Grand potential of free fermions on the floret pentagonal lattice at T = 1/4

The infinite floret pentagonal lattice has sites A to I in each cell (r₁,r₂). The bonds are A–B, A–D, A–I(0,−1), B–E, B–H(1,−1), C–D, C–F(−1,0), C–H(0,−1), D–H, E–F, E–H, F–G, G–H(1,0), G–I, H–I and their translates, where a bare letter means cell 0. Spinless fermions hop with the one-particle matrix h, whose elements are −1 on every bond, with site energies 1 on A, F and −1 on B, C, D, E, G, H, I measured from the chemical potential. With Boltzmann's constant 1, bound W = −5/18 − T ln 2 − Ω, where Ω is the grand potential per site.

Bounds are rounded outwards (lower ones down, upper ones up), and the gaps between them come from the printed numbers.

Over h's eigenvalues ε, Ω = ⟨ε⟩/2 − T⟨ln 2cosh(ε/2T)⟩. So W is the mean of g(x) = (1/4) ln cosh(2√x) over the spectrum of x = h². As a sum of T ln(1 + x/ν²) over Matsubara frequencies ν, g has derivatives of alternating sign. The absolute entries of h map the site weights (1, 1, 1, 1, 1, 1, 1, 2, 1) to (4, 5, 5, 5, 5, 4, 5, 8, 5), at most 5 times as much, so x ≤ 25.

Summing the squares in a row of hᵏ gives the diagonal of h²ᵏ.
At A and F, h²: 4×1² = 4; h⁴: 4² + 6×1² = 22; h⁶: 3×6² + 4² + 6×2² + 15×1² = 163; h⁸: 22² + 3×14² + 3×11² + 3×6² + 3×4² + 9×3² + 6×2² + 18×1² = 1714.
At B, C, D, E, G and I, h²: 4×1² = 4; h⁴: 4² + 2×2² + 9×1² = 33; h⁶: 11² + 2×8² + 6² + 3×4² + 3×3² + 3×2² + 15×1² = 387.
At H, h²: 7×1² = 7; h⁴: 7² + 6×2² + 12×1² = 85; h⁶: 19² + 6×11² + 6×4² + 6×2² + 12×1² = 1219; h⁸: 85² + 6×36² + 6×18² + 6×14² + 6×6² + 6×4² + 6×2² + 18×1² = 18475.

For k = 0, 1, …, the moments mₖ = ⟨xᵏ⟩ begin 1, 13/3, 109/3, 1289/3, 6063, 278023/3, 4417537/3, 23940905. The means of (25 − x)xᵏ begin 62/3, 72, 1436/3, 14036/3, 176702/3, 844346.

A Gauss, Radau or Lobatto rule replaces the spectrum by a few weighted nodes with the same moments up to order K, fixing none, one or both ends of x's range as nodes. The others are the roots of a polynomial that is orthogonal under the weight which vanishes at those ends. The rule integrates a Hermite interpolant of g, whose remainder has one sign, so rules with a node at 0 give lower bounds and the others upper bounds.
K = 1: Lobatto gives (62/75) g(0) + (13/75) g(25), so W ≥ 0.403.
   Gauss gives g(13/3), so W ≤ 0.868.
K = 2: Radau gives (158/327) g(0) + (169/327) g(109/13), so W ≥ 0.658.
   Radau gives 0.9605 g(108/31) + (79/2001) g(25) ≈ 0.730 + 0.092, so W ≤ 0.822.
K = 3: Lobatto gives 0.3935 g(0) + 0.5901 g(359/54) + 0.01640 g(25) ≈ 0 + 0.6585 + 0.0382, so W ≥ 0.696.
   Gauss, from the roots of 79x² − 1225x + 2438, gives 0.8162 g(2.345) + 0.1838 g(13.16) ≈ 0.484 + 0.302, so W ≤ 0.786.
K = 4: Radau, from the roots of 53x² − 1043x + 3490, gives (448/1745) g(0) + 0.6394 g(4.275) + 0.1039 g(15.40) ≈ 0 + 0.550 + 0.186, so W ≥ 0.736.
   Radau, from the roots of 5297x² − 70007x + 121210, gives 0.7588 g(2.049) + 0.2351 g(11.17) + 0.006127 g(25) ≈ 0.4122 + 0.3521 + 0.0143, so W ≤ 0.779.
K = 5: Lobatto, from the roots of 121210x² − 2251492x + 7091847, gives 0.2396 g(0) + 0.6407 g(4.020) + 0.11815 g(14.555) + 0.001517 g(25) ≈ 0 + 0.5313 + 0.2049 + 0.0035, so W ≥ 0.739.
   Gauss, from the roots of 61824x³ − 1412437x² + 7106995x − 6042146, gives 0.4836 g(1.065) + 0.4324 g(5.709) + 0.08398 g(16.07) ≈ 0.168 + 0.442 + 0.154, so W ≤ 0.764.

Gaps are relative to the last row's midpoint, W ≈ 0.753, and some odd K are skipped.
K | W ≥ | W ≤ | gap/W
6 | 0.745 | 0.760 | 2.0%
7 | 0.7471 | 0.7565 | 1.2%
8 | 0.7509 | 0.7560 | 0.68%
10 | 0.7519 | 0.7541 | 0.29%
12 | 0.75260 | 0.75343 | 0.11%
14 | 0.75278 | 0.75315 | 0.049%
16 | 0.75290 | 0.75306 | 0.021%
18 | 0.752928 | 0.752993 | 0.0086%
20 | 0.752948 | 0.752974 | 0.0035%
These rules and 20 exact moments took 0.6 s. The high-temperature series begins 13/6 − 109/9 + 20624/135 − 274856/105 ≈ −2475, with growing terms. At K = 8, knowing only x ≤ 50 gives W ≤ 0.7563, and having no ceiling W ≤ 0.7565, which multiply the gap by 1.1 and 1.1.

Now reverse the hopping's sign on the D–H bonds.
The moments become 1, 13/3, 109/3, 1241/3, 49831/9, 718549/9, …, first differing at m₃. With the same K for both models, it takes K = 8 to prove that this raises Ω, by W ≤ 0.7472 against the old bound, W ≥ 0.7509.